Spectral gap of a quantum graph with 14 vertices and 15 wires

The wires are AB, AC, BJ, DG, EH, FL of length 1; AD, BE, CE, CK, DF, FI, GI, GM, IN of length 2. The Hamiltonian is −d²/dx², with ψ continuous and outgoing slopes that add up to zero at each vertex, so λ₁ = 0. Bound the gap λ₂. Does deleting a wire raise it or lower it?

Bounds are rounded outwards (lower ones down, upper ones up). Percentages and ratios come from the printed bounds.

Cutting AD, BJ, CK, EH, FL, GM or IN disconnects the graph, so rearrangement compares it only with an interval of the same length 24 (Nicaise): λ₂ ≥ π²/576 ≥ 0.0171.

From above, take ψ linear on each wire, with A = 7, B = 10, C = 10, D = −5, E = 12, F = −9, G = −8, H = 12, I = −11, J = 10, K = 11, L = −9, M = −8, N = −12.

wire | ℓ | ∫ψ′² | ∫ψ | ∫ψ²
AB | 1 | 9 | 17/2 | 73
AC | 1 | 9 | 17/2 | 73
AD | 2 | 72 | 2 | 26
BE | 2 | 2 | 22 | 728/3
BJ | 1 | 0 | 10 | 100
CE | 2 | 2 | 22 | 728/3
CK | 2 | 1/2 | 21 | 662/3
DF | 2 | 8 | −14 | 302/3
DG | 1 | 9 | −13/2 | 43
EH | 1 | 0 | 12 | 144
FI | 2 | 2 | −20 | 602/3
FL | 1 | 0 | −9 | 81
GI | 2 | 9/2 | −19 | 182
GM | 2 | 0 | −16 | 128
IN | 2 | 1/2 | −23 | 794/3
all | 24 | 237/2 | −3/2 | 2122

With its mean removed, λ₂ ≤ (237/2)/(2122 − (−3/2)²/24) = 3792/67901 ≤ 0.05585.

On all such functions, ∫ψ′² − 0.054∫ψ² has the diagonal (2.428, 2.428, 1.91, 1.91, 1.91, 1.91, 1.91, 0.982, 1.392, 0.982, 0.464, 0.982, 0.464, 0.464) and the off-diagonals −1.009 for ℓ = 1 and −0.518 for ℓ = 2. Of its pivots 2.43, 2.01, 1.40, 1.73, 1.48, 1.75, 1.26, 0.289, 0.938, 0.078, −1.17, 0.310, 0.222, 0.017, one is negative, so these functions' gap exceeds 0.054. The rest of a general ψ vanishes at the vertices, adds its energy without a cross term, and costs at least π²/4. By Cauchy–Schwarz, 1/λ₂ ≤ 1/0.054 + 4/π², so λ₂ ≥ 0.05284. Dividing the wires into equal elements, the same two arguments give:

length | nodes | lower | upper | width/upper | time
1 | 23 | 0.05435 | 0.05466 | 0.57% | 2 ms
1/2 | 47 | 0.054391 | 0.054468 | 0.14% | 4 ms
1/4 | 95 | 0.054401 | 0.054421 | 0.037% | 9 ms
1/8 | 191 | 0.0544044 | 0.0544092 | 0.0088% | 30 ms

On a wire of length ℓ, a solution of energy k² is fixed by its end values, which allows an exact count. The number of levels below k² is Σ⌊kℓ/π⌋ plus the number of negative Gaussian pivots of the vertex matrix with diagonal Σ cot kℓ and off-diagonals −1/sin kℓ.

Here every kℓ is below π, so only the pivots count.

k | pivots, A to N | count
0.23324 | 10.4, 8.61, 6.01, 7.40, 6.33, 7.51, 5.39, 1.23, 4.00, 0.302, −5.79, 1.31, 0.925, 0.00028 | 1
0.23325 | 10.4, 8.61, 6.01, 7.40, 6.33, 7.50, 5.39, 1.23, 4.00, 0.302, −5.80, 1.31, 0.925, −1.6×10⁻⁵ | 2

The count alone gives 0.0544008 ≤ λ₂ ≤ 0.0544056, and its lower bound is 3.2 times the first one. The elements' best lower bound is sharper, so in all 0.0544044 ≤ λ₂ ≤ 0.0544056.

Deleting a wire removes both a connection and some length. The same count is repeated for each wire that lies on a loop.

deleted | trial ψ at its vertices | new λ₂ ≥ | new λ₂ ≤ | change of midpoint
DF | −5, −9 | 0.042671 | 0.042672 | −22%
AB | 7, 10 | 0.041676 | 0.041677 | −23%
AC | 7, 10 | 0.037451 | 0.037452 | −31%
DG | −5, −8 | 0.032514 | 0.032515 | −40%
GI | −8, −11 | 0.049818 | 0.049819 | −8.4%
BE | 10, 12 | 0.057806 | 0.057807 | +6.3%
CE | 10, 12 | 0.059749 | 0.059750 | +9.8%
FI | −9, −11 | 0.056778 | 0.056779 | +4.4%

Among these, the largest rise is 9.8%, for CE, and the largest fall is 40%, for DG.